A dilute three-dimensional Bose gas with a hard core and three repulsive steps

Spinless bosons fill space, with ħ = mass = 1 and a pair potential v(r) that is infinite for r < 0.3, 36 up to r = 0.7, 25 up to r = 0.8, 1 up to r = 1 and 0 beyond. We bound the ground-state energy per particle, e, in the thermodynamic limit, at the densities n = 0.00005, n = 0.000001, n = 2×10⁻¹¹ and n = 5×10⁻¹⁶.

Bounds on e are rounded outwards (lower ones down, upper ones up), and the gaps between them come from the printed numbers. Each k² is rounded down.

Solve ∇²f = vf outwards, with sinh(κr)/r and cosh(κr)/r, κ = √v: κ = 6 gives f′/f = 4.671 at r = 0.7, κ = 5 gives f′/f = 4.128 at r = 0.8 and κ = 1 gives f′/f = 1.705 at r = 1. Matching 1 − a/r gives the scattering length a = 1.705/2.705 = 0.6303. Energies marked * are in units of the dilute limit, 2πna.

Dyson's lemma. If −∇²f + vf = k²f has f > 0 and f′ ≥ 0 up to R, then integrating along rays in the other particles' Voronoi cells gives H ≥ k²X/2, where X counts the particles with a neighbour within R. The others form a packing, so their share is at most √2/(nR³) (Hales), and e ≥ k²(1 − share)/2.

From above, take such an f with f′(b) just above 0, scaled to 1 from b on. Its product over pairs has e = (n/2)∫g(v − ½∇²ln f) (Jackson–Feenberg). The bracket is nonnegative, and as f ≤ 1 the pair distribution obeys g ≤ f²/(1 − h)², with h = n∫(1 − f²). So e ≤ e₂/(1 − h)², where e₂ = (n/2)∫(f′² + vf²).

Quantity | n = 0.00005 | n = 0.000001 | n = 2×10⁻¹¹ | n = 5×10⁻¹⁶
na³ | 0.0000125 | 2.50×10⁻⁷ | 5.01×10⁻¹² | 1.25×10⁻¹⁶
R | 38 | 140 | 5500 | 190000
k² | 0.0000355 | 6.94×10⁻⁷ | 1.13×10⁻¹¹ | 2.75×10⁻¹⁶
packed share | 0.515 | 0.515 | 0.425 | 0.412
e* ≥ | 0.0434 | 0.0424 | 0.0410 | 0.0408
b | 15 | 50 | 2000 | 60000
h | 0.01822 | 0.00400 | 0.000127 | 2.85×10⁻⁶
e₂* | 1.05269 | 1.0153 | 1.0004 | 1.0000
e* ≤ | 1.0922 | 1.0235 | 1.0007 | 1.0001

Cells (Lieb–Yngvason). In Neumann cells of side ℓ, keep a share η of the kinetic energy, with gap Δ = ηπ²/(2ℓ²), and turn the rest into UX, with U = (1 − η)k²/2. In the constant state |0⟩ of p particles, let q be the chance that a pair is within R, and q₀ ≤ 1 its value without walls. Then ⟨X⟩ ≥ x = p(q/q₀)(1 − (1 − q₀)^(p−1)), and counting pairs gives ⟨X²⟩/⟨X⟩ ≤ w = min(p, p(p − 1)q[2 + (p − 2)(4q₀ + (p − 3)q)]/x). Since X ≥ X|0⟩⟨0|X/⟨X⟩, the cell's energy Eₚ is at least the smaller root of E² − (Δ + Uw)E + ΔUx, and E₁ = 0. If Eₚ ≥ μp − c up to a p at which Eₚ ≥ μp, superadditivity extends that to all p, and e ≥ μ − c/(nℓ³). The tables show a few p, and their x, w and Eₚ* use unrounded inputs.

n = 0.00005: ℓ = 35, R = 15, k² = 0.000605 and η = 0.31 give Δ* = 6.31, U* = 1.05 and q = 0.1929. Take μ* = 0.3121.
p | 2 | 4 | 6
x | 0.3857 | 1.635 | 3.035
w | 2.000 | 4.000 | 6.000
Eₚ* | 0.3166 | 1.161 | 1.876
Eₚ* − μ*p | −0.3076 | −0.0874 | 0.0034
The worst of all p ≤ 6 is p = 1, so e* ≥ 0.3121 − 0.3121/2.14375, which certifies 0.166.

n = 0.000001: ℓ = 140, R = 44, k² = 0.0000227 and η = 0.24 give Δ* = 15.3, U* = 2.18 and q = 0.08880. Take μ* = 0.5050.
p | 2 | 6 | 10
x | 0.1776 | 2.056 | 4.880
w | 2.000 | 6.000 | 10.00
Eₚ* | 0.3057 | 2.662 | 5.074
Eₚ* − μ*p | −0.7043 | −0.368 | 0.024
The worst of all p ≤ 10 is p = 2, so e* ≥ 0.5050 − 0.7043/2.744, which certifies 0.248.

n = 2×10⁻¹¹: ℓ = 8800, R = 1100, k² = 1.42×10⁻⁹ and η = 0.14 give Δ* = 113, U* = 7.71 and q = 0.007079. Take μ* = 1.1035.
p | 2 | 7 | 14 | 26 | 38
x | 0.01416 | 0.2913 | 1.227 | 4.177 | 8.618
w | 2.000 | 2.353 | 3.494 | 7.373 | 13.97
Eₚ* | 0.096081 | 1.9638 | 8.1047 | 25.125 | 41.949
Eₚ* − μ*p | −2.110919 | −5.7607 | −7.3443 | −3.566 | 0.016
The worst of all p ≤ 38 is p = 14, so e* ≥ 1.1035 − 7.3443/13.62944, which certifies 0.564.

n = 5×10⁻¹⁶: ℓ = 450000, R = 29000, k² = 7.75×10⁻¹⁴ and η = 0.06 give Δ* = 738, U* = 18.4 and q = 0.001042. Take μ* = 1.556.
p | 2 | 22 | 45 | 109 | 172
x | 0.002083 | 0.4759 | 2.013 | 11.55 | 27.89
w | 2.000 | 2.513 | 4.173 | 15.17 | 35.90
Eₚ* | 0.03651 | 8.327 | 35.06 | 189.6 | 367.3
Eₚ* − μ*p | −3.07549 | −25.905 | −34.96 | 19.996 | 99.668
The worst of all p ≤ 172 is p = 45, so e* ≥ 1.556 − 34.96/45.5625, which certifies 0.788.

Result | n = 0.00005 | n = 0.000001 | n = 2×10⁻¹¹ | n = 5×10⁻¹⁶
e* ≥, cells reoptimized for Temple's Ux(Δ − Uw)/(Δ − Ux) | 0.144 | 0.222 | 0.550 | 0.786
best gap/upper bound | 85% | 76% | 44% | 21%